The one-dimensional soft-Coulomb model of [Li–He–H]³⁺

Three electrons on a continuous line repel by w(r) = 1/√(r² + 1), in atomic units. Fixed nuclei of charges 3, 2 and 1 at x = −2, 0 and 2 attract each with v(x) = −3/√((x + 2)² + 1) − 2/√(x² + 1) − 1/√((x − 2)² + 1). E is the lowest doublet, and E′ the lowest quartet. Nuclear repulsion is not included.

Bounds, including those on v and orbital energies, are rounded outwards (lower ones down, upper ones up). Gaps come from the printed numbers.

Cutting the line at ±9 with Neumann conditions can only lower E, and v ≥ −0.736 outside. With one, two or three electrons out there, their repulsion dropped and the rest bounded as below, the energy is at least −6.689 − 0.736 = −7.425, −3.699 − 2 × 0.736 = −5.171 or −3 × 0.736 = −2.208. So a lower bound for |x| < 9 holds on the whole line, up to −7.425.

At the nuclei, v(−2) = −3 − 2/√5 − 1/√17 = −4.137, v(0) = −3/√5 − 2 − 1/√5 = −3.789 and v(2) = −3/√17 − 2/√5 − 1 = −2.622. Inside the cuts, orbitals 1 to 5 have energies of at least −3.699, −3.062, −2.389, −1.897, −1.453. Dropping w gives E ≥ −2 × 3.699 − 3.062 = −10.460.

A preliminary trial state gives E ≤ −8.71. Bazley's inequality w ≥ P[P(w + c)⁻¹P]⁻¹P − c holds for any projection P and shift c > 0. If P keeps the orbital products with energy under the cutoff −8.71 + 3c, all others stay at or above −8.71, and a finite matrix gives the bound. Projected singly, the pairs in the orbitals (1,1,2), even or odd under exchange, would trade means for harmonic means:
pair | number | ⟨w⟩ | 1/⟨1/(w + 0.2)⟩ − 0.2
(1,1) even | 1 | 0.741 | 0.689
(1,2) odd | 1.5 | 0.610 − 0.122 ≈ 0.488 | 0.453
(1,2) even | 0.5 | 0.610 + 0.122 ≈ 0.732 | 0.672
First order is about −10.460 + 0.741 + 1.5 × 0.488 + 0.5 × 0.732 ≈ −8.621. The cutoff −8.11 keeps 16 doublets and gives −8.731. The best trial state's main configurations in the first eight orbitals have these uncertified weights.
orbitals | energy | in that matrix's lowest state | in the best trial state
(1,1,2) | −2 × 3.699 − 3.062 = −10.460 | 0.9106 | 0.9049
(1,1,3) | −2 × 3.699 − 2.389 = −9.787 | 0.0379 | 0.0391
(1,2,3) | −3.699 − 3.062 − 2.389 = −9.150 | 0.0276 | 0.0299
(1,1,4) | −2 × 3.699 − 1.897 = −9.295 | 0.0204 | 0.0210
(1,2,4) | −3.699 − 3.062 − 1.897 = −8.658 | 0.0017 | 0.0019
(2,2,3) | −2 × 3.062 − 2.389 = −8.513 | 0.0005 | 0.0006
(1,1,5) | −2 × 3.699 − 1.453 = −8.851 | 0.0004 | 0.0005
all others | – | 0.0009 | 0.0021

Rayleigh–Ritz with walls at ±9 gives upper bounds, and gaps are relative to w's effect, 1.75.
c | cutoff | Neumann states | lower | upper | gap | time
0.2 | −8.11 | 16 | −8.731 | −8.711 | 1.1% | 50 ms
0.5 | −7.21 | 41 | −8.7194 | −8.7133 | 0.35% | 60 ms
1 | −5.71 | 128 | −8.7161 | −8.7144 | 0.097% | 80 ms
2 | −2.71 | 625 | −8.71505 | −8.71482 | 0.013% | 0.37 s
3 | 0.29 | 1561 | −8.714921 | −8.714869 | 0.0030% | 1.8 s
So −8.714921 ≤ E ≤ −8.714869. Removing electrons in turn (the least spin is lowest, by Lieb–Mattis) leaves [Li–He–H]⁴⁺ in [−6.68888, −6.68887], costing 2.025989 to 2.026051, then [Li–He–H]⁵⁺ in [−3.69843, −3.69842], costing 2.99044 to 2.99046.

The same method encloses the other state.
state | bound without w (inside the cuts) | main orbitals and weight | lower | upper | minus E
lowest quartet | −9.150 | (1,2,3), 93% | −7.844907 | −7.844851 | [0.869962, 0.870070]

Moving the three nuclei gives:
spacings | nuclear repulsion | that plus E | E′ − E
1, 1 | 8w(1) + 3w(2) = 6.9985 | [−3.20245, −3.20202] | [1.49583, 1.49638]
1.5, 1.5 | 8w(1.5) + 3w(3) = 5.3863 | [−4.03046, −4.03016] | [1.13407, 1.13472]
2, 2 | 8w(2) + 3w(4) = 4.3053156 | [−4.409606, −4.409553] | [0.869962, 0.870070]
2.5, 2.5 | 8w(2.5) + 3w(5) = 3.5595 | [−4.58385, −4.58337] | [0.71187, 0.71253]
3.5, 3.5 | 8w(3.5) + 3w(7) = 2.6220 | [−4.7548, −4.7533] | [0.63071, 0.63249]
The total falls at each step outwards.